Cluster expansion of a lattice gas on the strained honeycomb lattice: how to share the energy among clusters

The infinite strained honeycomb lattice has sites (0,0), (0,2), repeated with periods (1,3) and (−1,3), with metric R² = 4x² + y². Each site has an occupation n = 0 or 1, and H = Σ V nᵢnⱼ + Σ W nᵢnⱼnₖ − Σ μ nᵢ, counting each pair once, with couplings labelled by symmetry class. W acts on every image of the triangle (1,−1), (0,0), (0,2) (2 per site).

class | R² | example | pairs per site
1 | 4 | (0,0) to (0,2) | 1/2
2 | 5 | (1,−1) to (0,0) | 1
3 | 13 | (0,0) to (1,3) | 2

Bound the ground-state energy per site, E₀, for (V₁, V₂, V₃, W, μ) = (4, 3, 1, 1, 4), (3, −1, 2, 1, 12) and (12, 6, 1, 1, 9).

With spatial averages θ = ⟨n⟩, P = ⟨nᵢnⱼ⟩ and T = ⟨nᵢnⱼnₖ⟩, the energy per site is E = (1/2)V₁P₁ + V₂P₂ + 2V₃P₃ + 2WT − μθ. If a cluster's energy ε averages to E over its symmetry images, then E₀ ≥ min ε. Equal shares divide each coefficient by the number of such terms in the cluster. Optimized shares, from a linear program, move weight between terms that are congruent under the lattice's symmetries. Consistent marginals also allow differences of congruent products that are not in H, which average to zero too. Every bound is checked exactly on all states. The clusters need not be nested, and a site's letter also stands for its value.

sites | cluster | terms in θ, P₁, P₂, P₃, T | states up to symmetry
4 | a (1,−3), b (1,−1), c (0,0), d (0,2) | 4, 2, 1, 2, 2 | 10
6 | a (−1,−1), b (1,−1), c (0,0), d (0,2), e (−1,3), f (1,3) | 6, 1, 4, 4, 4 | 24
8 | a (1,−3), b (1,−1), c (0,0), d (2,0), e (0,2), f (2,2), g (1,3), k (1,5) | 8, 4, 4, 8, 8 | 88
10 | a (−1,−1), b (1,−1), c (−2,0), d (0,0), e (2,0), f (−2,2), g (0,2), k (2,2), l (−1,3), m (1,3) | 10, 3, 8, 8, 8 | 288
12 | a (0,−4), b (−1,−3), c (1,−3), d (−1,−1), e (1,−1), f (0,0), g (0,2), k (−1,3), l (1,3), m (−1,5), o (1,5), p (0,6) | 12, 5, 8, 12, 12 | 1120

The 4-site cluster can be checked by hand. The table below lists its states up to symmetry, with their sums of the terms in θ, P₁, P₂, P₃, T, and their energies.
For (4, 3, 1, 1, 4), equal shares for (θ, P₁, P₂, P₃, T) are (−1, 1, 3, 1, 1), which gives ε₁ ≥ −2. Adding (1/3)(a + d) − (1/3)(b + c), which averages to 0, gives ε₁′ ≥ −4/3.
For (3, −1, 2, 1, 12), equal shares are (−3, 3/4, −1, 2, 1), which gives ε₂ ≥ −7. Adding −(1/4)(a + d) + (1/4)(b + c), which averages to 0, gives ε₂′ ≥ −13/2.
For (12, 6, 1, 1, 9), equal shares are (−9/4, 3, 6, 1, 1), which gives ε₃ ≥ −9/2. Adding (1/2)(a + d) − (1/2)(b + c), which averages to 0, gives ε₃′ ≥ −7/2.

abcd | sums of its terms | ε₁ | 3ε₁′ | 4ε₂ | 4ε₂′ | 4ε₃ | 4ε₃′
0000 | 0, 0, 0, 0, 0 | 0 | 0 | 0 | 0 | 0 | 0
0001 | 1, 0, 0, 0, 0 | −1 | −2 | −12 | −13 | −9 | −7
0010 | 1, 0, 0, 0, 0 | −1 | −4 | −12 | −11 | −9 | −11
0011 | 2, 1, 0, 0, 0 | −1 | −3 | −21 | −21 | −6 | −6
0101 | 2, 0, 0, 1, 0 | −1 | −3 | −16 | −16 | −14 | −14
0110 | 2, 0, 1, 0, 0 | 1 | 1 | −28 | −26 | 6 | 2
0111 | 3, 1, 1, 1, 1 | 3 | 8 | −25 | −24 | 17 | 15
1001 | 2, 0, 0, 0, 0 | −2 | −4 | −24 | −26 | −18 | −14
1011 | 3, 1, 0, 1, 0 | −1 | −2 | −25 | −26 | −11 | −9
1111 | 4, 2, 1, 2, 2 | 5 | 15 | −22 | −22 | 28 | 28

For (4, 3, 1, 1, 4), take particles only where y ≡ 0, 5 mod 9 (6-site cell). Its moments (θ, P₁, P₂, P₃, T) are (1/3, 0, 0, 0, 0), so E₀ ≤ −4/3. The table gives a lowest state of each cluster under equal shares, and its lower bounds. Gaps, in brackets, are relative to the ordering energy (a uniformly random configuration’s energy minus this one’s), 4/3. Consistent marginals gain nothing over optimized shares on these clusters. An entry “same” repeats the bound to its left.

sites | lowest state | equal | optimized
4 | 1001 | −2 (50%) | −4/3
6 | 110011 | −8/3 (100%) | −4/3
8 | 00110001 | −3/2 (13%) | −4/3
10 | 1100000011 | −8/5 (20%) | −4/3
12 | 000110000110 | −4/3 | same

So E₀ = −4/3. On 4 sites equal shares pick 1001, which, averaged over the cluster's symmetries, gives ⟨b⟩ = 0 but ⟨a⟩ = 1, although these are congruent.

For (3, −1, 2, 1, 12), take particles only where y ≡ 0, 5 mod 6 (4-site cell). Its moments are (1/2, 0, 1/2, 0, 0), so E₀ ≤ −13/2. Gaps, in brackets, are relative to the ordering energy, −37/8 + 13/2 = 15/8. Consistent marginals gain nothing over optimized shares on these clusters.

sites | lowest state | equal | optimized
4 | 0110 | −7 (27%) | −13/2
6 | 110111 | −17/2 (107%) | −13/2
8 | 01110011 | −53/8 (6.7%) | −13/2
10 | 1100011111 | −69/10 (21%) | −13/2
12 | 111110011111 | −73/10 (43%) | −13/2

So E₀ = −13/2.

For (12, 6, 1, 1, 9), take particles only where y ≡ 2 mod 3 (2-site cell). Its moments are (1/2, 0, 0, 1/2, 0), so E₀ ≤ −7/2. Gaps, in brackets, are relative to the ordering energy, −3/4 + 7/2 = 11/4. Consistent marginals gain nothing over optimized shares on these clusters.

sites | lowest state | equal | optimized
4 | 1001 | −9/2 (36%) | −7/2
6 | 110011 | −6 (91%) | −7/2
8 | 10001101 | −4 (18%) | −7/2
10 | 1100000011 | −18/5 (3.6%) | −7/2
12 | 100110011001 | −23/6 (12%) | −7/2

So E₀ = −7/2.

The linear programs for the two largest clusters took 0.1 s on 10 sites and 0.4 s on 12 sites.